The 3dσ level of AlN¹⁹⁺ at R = 0.8 bohr

An electron in ℝ³ has H = −½Δ − 13/r_A − 7/r_B in atomic units, with A and B fixed 0.8 apart. In ξ = (r_A+r_B)/0.8 and η = (r_B−r_A)/0.8, 3dσ has axial angular momentum m = 0, no node in ξ and 2 nodes in η. We enclose the 3dσ eigenvalue E.

Bounds are rounded outwards (lower ones down, upper ones up). Gaps and percentages come from the printed numbers, unless stated otherwise.

At R = 0 the level is the 3d state of charge 20, at −200/9. 1sσ, 2pσ and 3dσ never cross, so at large R they end at −169/2 (n = 1 on A), −49/2 (n = 1 on B) and −169/8 (n = 2 on A), 3dσ with parabolic numbers n₁ = 0, n₂ = 1. The multipole series −169/8 − 7/R − 21/(13R²) − 42/(169R³) estimates −32.9, without proof.

With E = −(25/8)p², 2r_Ar_B(H−E) splits into
X = −∂(ξ²−1)∂ + p²(ξ²−1) − 16ξ on ξ > 1 and Y = −∂(1−η²)∂ + p²(1−η²) − 4.8η on |η| < 1.
Let α be X's lowest eigenvalue, and β Y's third. Both grow with p, and they cancel at the p of 3dσ. So any p and λ with α ≥ λ ≥ −β prove E ≥ −(25/8)p², and the reverse inequalities prove the reverse.

For a lower bound take p = 3.18 and λ = −11.4, and put ν = 16/2p = 400/159 and x = 6.36(ξ−1). Expand in Laguerre functions, f = e^(−x/2) Σ cₖLₖ(x). X is the diagonal 12.72(k+1/2) − ν(ν−1) − 16, plus D†D with D = x d/dx + x/2 − 241/159. D†D is a sum of squares that link neighbouring k. Dropping the squares that reach k ≥ 2 can only lower X + 11.4. It leaves a diagonal tail ≥ 23.3 and this form, exact in the proof and rounded here:
−2.053c₀² + 10.67c₁² + (1.516c₀ + c₁)².
Gaussian elimination, here and below on the exact form, gives the pivots 0.244 (c₀), 2.26 (c₁). Each negative one counts an eigenvalue under λ, and with no negative pivot, α ≥ −11.4.

On series Σ (2l+1)uₗPₗ(η) of Legendre polynomials, Y − 11.4 has the form Σ [(2l+1)(l²+l−16.2)uₗ² + 4.8(l+1)(uₗ−uₗ₊₁)² + 10.1124(l+1)(l+2)(uₗ−uₗ₊₂)²/(2l+3)]. Dropping the squares that reach l ≥ 8 leaves a tail ≥ 55.8 and this symmetric 8×8 band matrix:
l | diagonal | to l+1 | to l+2 | pivot
0 | −4.658 | −4.8 | −6.742 | −4.66
1 | −16.07 | −9.6 | −12.13 | −11.1
2 | −2.923 | −14.4 | −17.34 | 7.47
3 | 38.81 | −19.2 | −22.47 | 34.3
4 | 122.3 | −24 | −27.58 | 20.7
5 | 259.7 | −28.8 | −32.67 | 104
6 | 425.4 | −33.6 | – | 290
7 | 663.3 | – | – | 638
With 2 negative pivots, β ≥ 11.4 and E ≥ −(25/8)(3.18)² ≥ −31.61.

For an upper bound keep every square, but set the coefficients with k ≥ 2 or l ≥ 8 to zero, which can only raise α and β. At p = 3.16, λ = −11.4 and ν = 200/79, X + 11.4 gives
−2.158c₀² + 10.48c₁² + (1.532c₀ + c₁)² + (0.5316c₁)²,
which is about −0.42 at (c₀, c₁) = (7, −1), so α < −11.4. Y − 11.4 gives Σ [(2l+1)(l²+l−16.2)uₗ² + 4.8(l+1)(uₗ−uₗ₊₁)² + 9.9856(l+1)(l+2)(uₗ−uₗ₊₂)²/(2l+3)]:
l | diagonal | to l+1 | to l+2 | pivot
0 | −4.743 | −4.8 | −6.657 | −4.74
1 | −16.22 | −9.6 | −11.98 | −11.4
2 | −3.225 | −14.4 | −17.12 | 6.84
3 | 38.37 | −19.2 | −22.19 | 32.1
4 | 121.8 | −24 | −27.23 | 8.05
5 | 259.1 | −28.8 | −32.26 | −159
6 | 462.3 | −33.6 | – | 678
7 | 743.6 | – | – | 750
With 3 negative pivots, β < 11.4 and E < −31.20.

Keeping N Laguerre and L Legendre terms, and tuning p, gives these bounds on E. The spreads are the distances between the two bounds on α, and on β, at the true p.
N | L | α spread | β spread | lower | upper | gap/(−E) | time
0 | 0 | – | – | −174 | none | – | 6 ms
2 | 4 | 0.005 | 3 | −37.8 | −29.5 | 26% | 8 ms
2 | 6 | 0.005 | 0.2 | −31.95 | −31.31 | 2.0% | 6 ms
2 | 8 | 0.005 | 0.001 | −31.370 | −31.351 | 0.061% | 6 ms
3 | 10 | 5×10⁻⁶ | 3×10⁻⁶ | −31.353857 | −31.353832 | 8.0×10⁻⁵% | 7 ms
4 | 12 | 5×10⁻⁸ | 2×10⁻⁹ | −31.35383619 | −31.35383603 | 5.1×10⁻⁷% | 8 ms
The first row, with no squares, solves 2p + 8/p − 64/p² = 14.8. With long cuts but one whole group of squares omitted, the bound is −78.5 without p²(1−η²) (150% too low), −43.1 without 4.8(1−η) (37% too low) and −36.4 without D†D (16% too low). The estimate −32.9 was 4.9% too low.

Uncertified, the eigenfunctions of X and Y for 3dσ have ⟨ξ⟩ = 1.204, ⟨ξ²⟩ = 1.489, ⟨η⟩ = 0.147 and ⟨η²⟩ = 0.418. So ⟨1/r_A⟩ = (5/2)(1.204 + 0.147)/(1.489 − 0.418) = 3.15, ⟨1/r_B⟩ = (5/2)(1.204 − 0.147)/(1.489 − 0.418) = 2.47. Their unrounded values give ⟨−½Δ⟩ = 26.9 and, by the virial theorem, dE/dR = 5.5.

Going through the united atom's n = 3 shell, cuts that reach a gap of 0.01% before rounding give:
level | ξ, η nodes | p | N | L | E
3sσ | 2, 0 | 2.1 | 5 | 6 | [−14.184, −14.182]
3pσ | 1, 1 | 2.4 | 4 | 7 | [−18.064, −18.063]
3pπ | 1, 0 | 2.2 | 3 | 6 | [−15.267, −15.265]
3dσ | 0, 2 | 3.2 | 3 | 9 | [−31.354, −31.353]
3dπ | 0, 1 | 2.6 | 3 | 7 | [−20.510, −20.508]
3dδ | 0, 0 | 2.3 | 3 | 6 | [−16.722, −16.721]
This proves 3dσ < 3dπ < 3pσ < 3dδ < 3pπ < 3sσ.